Bounds on the pair-binding energy of a 10-site piece of the square lattice in the attractive Hubbard model

The sites, with one orbital each, lie on a square grid:

 1   2   3   4
 5       6   7
 8   9  10

The 11 nearest-neighbour bonds are 1–2–3–4, 6–7, 8–9–10, 1–5, 3–6, 4–7, 5–8 and 6–10. The Hamiltonian is H = −t Σ hᵢⱼ + U Σ nᵢ↑nᵢ↓, where hᵢⱼ = Σσ (c†ᵢσ cⱼσ + h.c.) hops along a bond. Here t = 1 and U = −3, so energies are in units of t.

E(N) is the lowest energy of this finite lattice model with N electrons and any spin. We bound Δ = E(10) + E(8) − 2E(9).

Bounds are rounded outwards (lower ones down, upper ones up). Differences and percentages come from the printed numbers.

The one-electron levels are ±2.3354, ±1.7145, ±1.4498, ±0.6607 and ±0.2607, so nine free electrons leave an open shell, with one in the orbital at −0.2607. Site by site, the frontier orbital is (0.35, −0.19, −0.40, −0.32, 0.28, 0.40, 0.32, −0.28, −0.35, 0.19) at −0.2607.

energy | N = 8 | N = 9 | N = 10 | second difference
free electrons | −12.3208 | −12.5815 | −12.8422 | 0.0000
least interaction energy | −12 | −12 | −15 | −3
best determinant found (upper bounds) | −17.592 | −18.848 | −21.213 | −1.109
Lanczos vector (upper bounds) | −18.817 | −20.002 | −22.115 | −0.928

The Lanczos vectors have spins 0, 1/2 and 0. To prove Δ < 0, a lower bound on E(9) must exceed the mean of its neighbours' upper bounds, −20.466. For each N we minimize ⟨H⟩ over moments for which ⟨A†B⟩ is a positive semidefinite matrix and ⟨A†(Σnᵢ − N)⟩ = 0, averaging over the symmetry (1↔9, 2↔10, 3↔6, 4↔7, 5↔8), and verify the dual solution in interval arithmetic. For N = 9 every multiplet has a member with total Sᶻ = ½, so that is fixed too. Rung 0 draws A and B from 1, cᵢσ, nᵢ, nᵢ↑nᵢ↓, cᵢ↑cᵢ↓ and the spins Sᵢ, and each later rung adds a family, all together with adjoints, spin-rotated images and i ↔ j.

rung | added | most moments | seconds | E(8) ≥ | E(9) ≥ | E(10) ≥ | Δ ≥ | Δ ≤
0 | – | 325 | 0.2 | −24.321 | −24.582 | −27.843 | −12.160 | 8.232
1 | nᵢ↓cᵢ↑ on the 10 sites | 465 | 0.3 | −19.618 | −21.017 | −23.001 | −2.615 | 1.102
2 | c†ⱼ↓cᵢ↑cᵢ↓ on the 11 bonds | 1017 | 1.3 | −19.555 | −20.905 | −22.919 | −2.470 | 0.878
3 | nᵢcⱼ↑ on the 11 bonds | 1919 | 5.2 | −19.161 | −20.509 | −22.483 | −1.640 | 0.086
4 | c†ᵢσ cⱼσ′ and cᵢσ cⱼσ′ on the 11 bonds | 2721 | 13 | −19.147 | −20.506 | −22.478 | −1.621 | 0.080
5 | c†ₖ↓cᵢ↑cᵢ↓ on the 12 pairs i, k two bonds apart | 3984 | 30 | −19.090 | −20.439 | −22.421 | −1.507 | −0.054

Rung 5 is the first to prove Δ < 0, so no chemical potential makes N = 9 the ground state. Moving one electron between two separate copies that hold 9 each lowers their total energy by 0.054 to 1.507. The last brackets on the three energies are 0.273, 0.437 and 0.306 wide, which makes that on Δ 1.453 wide, or 157% of the trial states' |Δ|.

Rung 4 gives these bounds when it is told less about the sector. With only the mean number fixed, it admits an equal mixture of 8 and 10 electrons, so no list of operators could prove Δ < 0.

rung 4 with | E(8) ≥ | E(9) ≥ | E(10) ≥ | Δ ≥ | Δ ≤
no condition on Sᶻ | −19.147 | −20.874 | −22.478 | −1.621 | 0.816
only ⟨Σnᵢ⟩ = N | −19.147 | −20.874 | −22.478 | −1.621 | 0.816

These are some of the last rung's uncertified moments, with the symmetry-averaged trial states' in brackets.

moment | N = 8 | N = 9 | N = 10
⟨n₁⟩ | 0.785 (0.729) | 0.900 (0.836) | 1.000 (1.000)
⟨n₂⟩ | 0.910 (0.974) | 0.949 (1.024) | 1.000 (1.000)
⟨n₃⟩ | 0.728 (0.674) | 0.874 (0.801) | 1.000 (1.000)
⟨n₄⟩ | 0.736 (0.762) | 0.854 (0.896) | 1.000 (1.000)
⟨n₅⟩ | 0.841 (0.861) | 0.924 (0.942) | 1.000 (1.000)
Σ⟨nᵢ↑nᵢ↓⟩ | 2.776 (2.724) | 3.099 (2.925) | 3.754 (3.693)

Around other electron numbers, rung 3 gives:

N | E(N) ≥ | E(N) ≤ | Δ ≥ | trial Δ | Δ ≤
5 | −12.531 | −12.271 | – | – | –
6 | −15.265 | −15.036 | 0.671 | 1.335 | 1.793
7 | −16.870 | −16.466 | −1.494 | −0.921 | −0.113
8 | −19.161 | −18.817 | 0.255 | 1.166 | 1.854
9 | −20.509 | −20.002 | −1.640 | −0.928 | 0.086
10 | −22.483 | −22.115 | 0.212 | 1.226 | 1.962
11 | −23.509 | −23.002 | −1.640 | −0.928 | 0.086
12 | −25.161 | −24.817 | 0.255 | 1.166 | 1.854
13 | −25.870 | −25.466 | – | – | –